Concavity between exact solutions for a linear rotor in an axial field

(a) A linear rotor has H = L² + V with V = −(13/4) cos θ − (1/4) cos²θ, in units of its rotational constant. E₀ is its lowest energy with L_z = 2. Enclose E₀ using nearby potentials whose lowest states are known in closed form.
(b) As in (a), with V = −(39/2) cos θ − 9 cos²θ.

Bounds, including those on roots, are rounded outwards (lower ones down, upper ones up). Gaps and percentages come from the rounded numbers as printed.

(a) Writing ψ = f(θ) sin²θ e^(2iϕ) turns H into −∇² + V on f, where ∇²f = f″ + 5f′ cot θ, with weight sin⁵θ, and V gains the constant 6. With c = cos θ ∈ [−1, 1] and the constant 6 included, V = −c²/4 − 13c/4 + 6.

Let λ be the coefficient of c in V, here −13/4. The lowest level E(λ) is a minimum of linear functions, so it is concave. With φ = e^(c/2),
  Hφ = [(λ + 3)c + 23/4]φ
  H(cφ) = [(λ + 4)c² + 47c/4 − 1]φ
  H(c²φ) = [(λ + 5)c³ + 79c²/4 − 2c − 2]φ
At λ = −N − 3, H keeps polynomials of degree N in c, times φ. The N + 1 eigenfunctions so found have at most N nodes in 0 < θ < π, so they are the lowest.

N = 0, λ = −3: E = 23/4.

N = 1, λ = −4: the matrix [[23/4, −1], [−1, 47/4]] has the characteristic polynomial E² − 35E/2 + 1065/16, with lowest root 35/4 − √10, between 5.5877 and 5.5878.

N = 2, λ = −5: the matrix [[23/4, −1, −2], [−2, 47/4, −2], [0, −1, 79/4]] has the characteristic polynomial E³ − 149E²/4 + 6547E/16 − 81879/64, with lowest root between 5.384 and 5.3841.

The chord from N = 0 to 1 lies under the curve, so E₀ ≥ (3/4)(5.75) + (1/4)(5.5877) ≥ 5.7094. The chord from N = 2 to 1, continued, lies over it: E₀ ≤ (7/4)(5.5878) − (3/4)(5.384) ≤ 5.7407.

A trial state does better. Take f = 1 + 3c/5 + c²/5, so that f′ = (−2c/5 − 3/5) sin θ. Averaging over the normalized measure, ⟨cⁿ⁺²⟩/⟨cⁿ⟩ = (n + 1)/(n + 7) and odd moments vanish, so ⟨c²⟩ = 1/7, ⟨c⁴⟩ = 1/21 and ⟨c⁶⟩ = 5/231. Then
  norm = ⟨c⁴/25 + 6c³/25 + 19c²/25 + 6c/5 + 1⟩ = 1/525 + 19/175 + 1 = 583/525
  kinetic = ⟨−4c⁴/25 − 12c³/25 − c²/5 + 12c/25 + 9/25⟩ = −4/525 − 1/35 + 9/25 = 34/105
  potential = ⟨−c⁶/100 − 19c⁵/100 − 73c⁴/100 − 133c³/100 + 41c²/100 + 79c/20 + 6⟩ = −1/4620 − 73/2100 + 41/700 + 6 = 27829/4620
and E₀ ≤ (34/105 + 27829/4620)/(583/525) < 5.7160.

So 5.7094 ≤ E₀ ≤ 5.7160, a gap of 0.072% of the height above the bottom of the well (9.21). Numerically (uncertified) E₀ ≈ 5.71347. On the same scale the lower bound misses it by 0.044%, and the upper bounds 5.7407 and 5.7160 by 0.30% and 0.027%.

(b) With c = cos θ ∈ [−1, 1] and the constant 6 included, V = −9c² − 39c/2 + 6.

Let λ be the coefficient of c in V, here −39/2. With φ = e^(3c),
  Hφ = [(λ + 18)c − 3]φ
  H(cφ) = [(λ + 24)c² + 3c − 6]φ
  H(c²φ) = [(λ + 30)c³ + 11c² − 12c − 2]φ
At λ = −6N − 18, H keeps polynomials of degree N in c, times φ.

N = 0, λ = −18: E = −3.

N = 1, λ = −24: the matrix [[−3, −6], [−6, 3]] has the characteristic polynomial E² − 45, with lowest root −3√5, between −6.7083 and −6.7082.

N = 2, λ = −30: the matrix [[−3, −6, −2], [−12, 3, −12], [0, −6, 11]] has the characteristic polynomial E³ − 11E² − 153E + 819, with lowest root between −10.6331 and −10.633.

The chord from N = 0 to 1 lies under the curve, so E₀ ≥ (3/4)(−3) + (1/4)(−6.7083) ≥ −3.9271. The chord from N = 2 to 1, continued, lies over it: E₀ ≤ (7/4)(−6.7082) − (3/4)(−10.6331) ≤ −3.7645.

A rough trial state does no better. Take f = 1 + 5c + 6c², so that f′ = (−12c − 5) sin θ. Averaging over the normalized measure, ⟨cⁿ⁺²⟩/⟨cⁿ⟩ = (n + 1)/(n + 7) and odd moments vanish, so ⟨c²⟩ = 1/7, ⟨c⁴⟩ = 1/21 and ⟨c⁶⟩ = 5/231. Then
  norm = ⟨36c⁴ + 60c³ + 37c² + 10c + 1⟩ = 12/7 + 37/7 + 1 = 8
  kinetic = ⟨−144c⁴ − 120c³ + 119c² + 120c + 25⟩ = −48/7 + 17 + 25 = 246/7
  potential = ⟨−324c⁶ − 1242c⁵ − 1287c⁴ − 903c³/2 + 18c² + 81c/2 + 6⟩ = −540/77 − 429/7 + 18/7 + 6 = −657/11
and E₀ ≤ (246/7 − 657/11)/8 = −1893/616 < −3.0730.

So −3.9271 ≤ E₀ ≤ −3.7645, a gap of 0.66% of the height above the bottom of the well (24.6). Numerically (uncertified) E₀ ≈ −3.90231. On the same scale the lower bound misses it by 0.10%, and the upper bounds −3.7645 and −3.0730 by 0.56% and 3.4%.